He₂³⁺ at a bond length of 10, lowest πu state: finding a lower bound with a short, complete proof

An electron moves around two fixed nuclei on the z axis: A, of charge 2, at z = −5, and B, of charge 2, at z = 5. Its distances are a from A and b from B. E is the lowest level with angular momentum 1 about the z axis. In atomic units, without the constant Coulomb energy between A and B,
  H = −∇²/2 + V, with V = −2/a − 2/b.
A large variational calculation gives a computed E, which guides the searches but is not used in the proofs. The task is to prove a lower bound without a basis set, and to find an upper bound.

Use the prolate spheroidal coordinates λ = (a + b)/10 and μ = (a − b)/10, and let p = λ² − μ², so that λ ≥ 1, −1 ≤ μ ≤ 1 and V = −4λ/(5p). The lowest state is unique and has no nodes beyond those that its symmetry forces, so it is χ times a function of λ and μ that is even in μ, where χ = x + iy. As ∇²χ = 0, ∇²(χf) = χΔf, where Δf = ∇²f + 2∇χ·∇f/χ. Then
  |∇λ|² = (λ² − 1)/(25p), |∇μ|² = (1 − μ²)/(25p), ∇λ·∇μ = 0, Δλ = 4λ/(25p), Δμ = −4μ/(25p).

The local energy of φ = χ exp(−S) is
  W = Hφ/φ = V + ΔS/2 − |∇S|²/2.
For any state ψ of this form, integration by parts gives ⟨ψ|H − W|ψ⟩ = ∫|∇ψ − ψ∇φ/φ|²/2 ≥ 0, so E ≥ inf W (Barta's inequality). Here S must be finite inside the region. It may have cusps, but no kink across a surface, which would add a delta function to W. To be checked by hand, the proof must be short, so allow at most 15 terms in the numerator of W minus a constant, as one fraction in λ and μ. Limits are for ε → 0⁺. Proved bounds are rounded outwards, the window comes from the printed bounds, and its percentage is rounded up.

A beam search adds simple terms to S one at a time, within that limit, with constants sized from the variational calculation. At each step it keeps up to three forms of S, judged by their gap to the computed E and the length of the numerator, and in all it tries about 30. The steps below retrace the winning form, and show in hindsight that all but the last fall short of the final bound. Each new term is compared with others that are picked afterwards, from those that do clearly worse, or from the best few of those that are too long for the search.

Start with S = αλ, for which
  W = −α²(λ² − 1)/(50p) + 2(α − 10)λ/(25p).
A search over simple configurations finds a few that bound inf W from above.
  At λ = 1 + ε, μ = 1 (at B), εW tends to C₁ = α/25 − 2/5, which must not be negative.
  At λ = 1.2, μ = 1 (on the axis, 1.0 from B), W is W₁ = −α²/50 + 12α/55 − 24/11.
So inf W ≤ W₁ + 3C₁ = −α²/50 + 93α/275 − 186/55 = −11811/6050 − (11α − 93)²/6050. Whatever the coefficients, that is at most −1.9.

Some candidates for a term βf, with all the coefficients optimized (computed):
  f | terms in the numerator | best β | inf W
  μ² | 5 | −2.7 | −0.74
  ln(1 + λ + μ) + ln(1 + λ − μ) | 16 | 11 | −0.85
  μ⁴/λ² | 12 | −2.3 | −0.87
Another candidate within the limit, ln(1 + μ²), does better at this step. But the winning form has f = μ², for which Δf = 2(1 − 5μ²)/(25p), so that S = αλ + βμ² and
  W = β(1 − μ²)/(25p) − α²(λ² − 1)/(50p) + 2(α − 10)λ/(25p) − 4βμ²/(25p) − 2β²μ²(1 − μ²)/(25p).
A search over simple configurations finds one that bounds inf W from above.
  At λ = 1.2, μ = 0.75 (2.3 from B), W is W₁ = −88α²/8775 − 7β²/312 + 64α/585 − 29β/351 − 128/117.
So inf W ≤ W₁, which is concave. Whatever the coefficients, that is at most −0.719.

Some candidates for a term γf, with all the coefficients optimized (computed):
  f | terms in the numerator | best γ | inf W
  ln(0.3 + μ²) | 11 | −1.7 | −0.705
  ln(0.5 + λ + μ) + ln(0.5 + λ − μ) | 21 | −0.20 | −0.741
  μ²/λ | 12 | 0.29 | −0.742
  μ⁴/λ² | 14 | 0.18 | −0.737
  λμ² | 9 | no gain (meaning under about 1% of what is left to gain)
The winning form has f = ln(0.3 + μ²), for which Δf = (2(1 − 5μ²)/(0.3 + μ²) + 4(μ⁴ − μ²)/(0.3 + μ²)²)/(25p), so that S = αλ + βμ² + γ ln(0.3 + μ²).
The optimum has α ≈ 5.23, β ≈ −1.14 and γ ≈ −1.69. To leave room to round the coefficients, aim for E ≥ −0.706. No short proof of that is found, nor of E ≥ −0.707, so settle for E ≥ −0.71. The best bound proved along the way is E ≥ −0.707, with S = 21λ/4 − 7μ²/6 − 5 ln(0.3 + μ²)/3, but its proof is not short enough to check by hand.

Round the coefficients to fractions one at a time, optimizing the rest again. Repeat with larger denominators, and keep the shortest proof found. With S = 5.25λ − 1.15μ² − 1.7 ln(0.3 + μ²),
  p(V + 0.71) = 0.71λ² − 0.8λ − 0.71μ²
  pΔS/2 = 0.42λ − 0.046 + 0.23μ² − 0.068/(0.3 + μ²) + 0.34μ²/(0.3 + μ²) + 0.136μ²/(0.3 + μ²)² − 0.136μ⁴/(0.3 + μ²)²
  p|∇S|²/2 = 0.55125(λ² − 1) + 0.02(1 − μ²)(−2.3μ − 3.4μ/(0.3 + μ²))²
The variables separate, as p(W + 0.71) = F + G with
  F = 0.55125 − 0.38λ + 0.15875λ²
  G = −0.046 − 0.5858μ² + 0.1058μ⁴ − 0.068/(0.3 + μ²) + 0.0272μ²/(0.3 + μ²) + 0.3128μ⁴/(0.3 + μ²) − 0.0952μ²/(0.3 + μ²)² + 0.0952μ⁴/(0.3 + μ²)²
Numerically, F is lowest near λ = 1.20, at 0.3238, and G near μ = 0.52, at −0.3206. As p > 0, it is enough to prove F ≥ 0.322 and G ≥ −0.322.
Clearing the denominators of F,
  N = 4000(F − 0.322) = 917 − 1520λ + 635λ²
Put λ = 1 + v, with v ≥ 0. Then
  N = 32 − 250v + 635v²
Rounding each coefficient down gives N ≥ 2Q, where
  Q = 16 − 125v + 315v²
    Its terms come closest to cancelling near v = 0.23, so try simple squares, including some that are small there, and choose among them by linear programming:
    = 7(2 − 9v)²/2 + 2 + v + 63v²/2
Clearing the denominators of G,
  M = 5000(0.322 + G)(3 + 10μ²)² = 2220 − 21081μ² + 75141μ⁴ − 104760μ⁶ + 52900μ⁸
Using the symmetry, take 0 ≤ μ ≤ 1. Then rounding each coefficient down gives M ≥ 20R, where
  R = 111 − 1055μ² + 3755μ⁴ − 5250μ⁶ + 2645μ⁸
    Its terms come closest to cancelling near μ² = 0.75, so try simple squares, including some that are small there, and choose among them by linear programming:
    = 33(4 − 20μ² + 21μ⁴)²/5 + 280μ⁶(1 − μ²) + 27/5 + μ² + 31μ⁴/5 + 14μ⁶ + 72μ⁸/5
In the final forms, every term is a product of squares and of factors that are nonnegative in the allowed ranges, so W ≥ −0.71 everywhere, and E ≥ −0.71.

For an upper bound, try ψ = χP exp(−S), with S = αλ and P a polynomial. With the parameters optimized (computed), a constant polynomial gives −0.56720. Add up to three more terms, one at a time, for as long as each closes at least 5% of the gap to the computed E and leaves the working short.
For the first of them, seven candidates are tried. The best, and a few of those that do clearly worse, would give:
  λ: −0.56725
  μ⁴: −0.69764
  λ²: −0.56724
Keep μ⁴.
The other six are tried for the next term, and are listed in the same way:
  μ²: −0.69830
  λ²μ²: −0.69822
  λ²: −0.69764
Keep μ².
The other five are tried for the next term. The best, λ²μ², would give −0.69831, which gains too little, so it is not kept.

Take S = 16λ/3 and P = 1 + 24μ⁴ + 2μ². By the variational principle E ≤ ⟨WP² + |∇P|²/2⟩/⟨P²⟩, where ⟨X⟩ is the mean of X with weight |χ|² exp(−2S). Here
  W = V + ΔS/2 − |∇S|²/2 = 4(32 − 21λ − 32λ²)/(225p)
  P² = 1 + 4μ² + 52μ⁴ + 96μ⁶ + 576μ⁸
  |∇P|²/2 = 8(μ² + 47μ⁴ + 528μ⁶ − 576μ⁸)/(25p)
The volume element times |χ|² is proportional to (1 − μ²)(λ² − 1)(λ² − μ²), with μ from 0 to 1 and λ from 1 to ∞. Every integrand is then a polynomial times exp(−kλ), and the integrals Aₙ of λⁿ exp(−kλ) obey Aₙ = A₀ + nAₙ₋₁/k.
With the exact means, ⟨P²⟩ ≈ 18.3855 and ⟨WP² + |∇P|²/2⟩ ≈ −12.8363, which proves E ≤ −0.69817.

Together, −0.71 ≤ E ≤ −0.69817, a window of 0.01183. The continuum for this symmetry starts at 0, so the state is bound, and the window is at most 1.7% of its binding energy.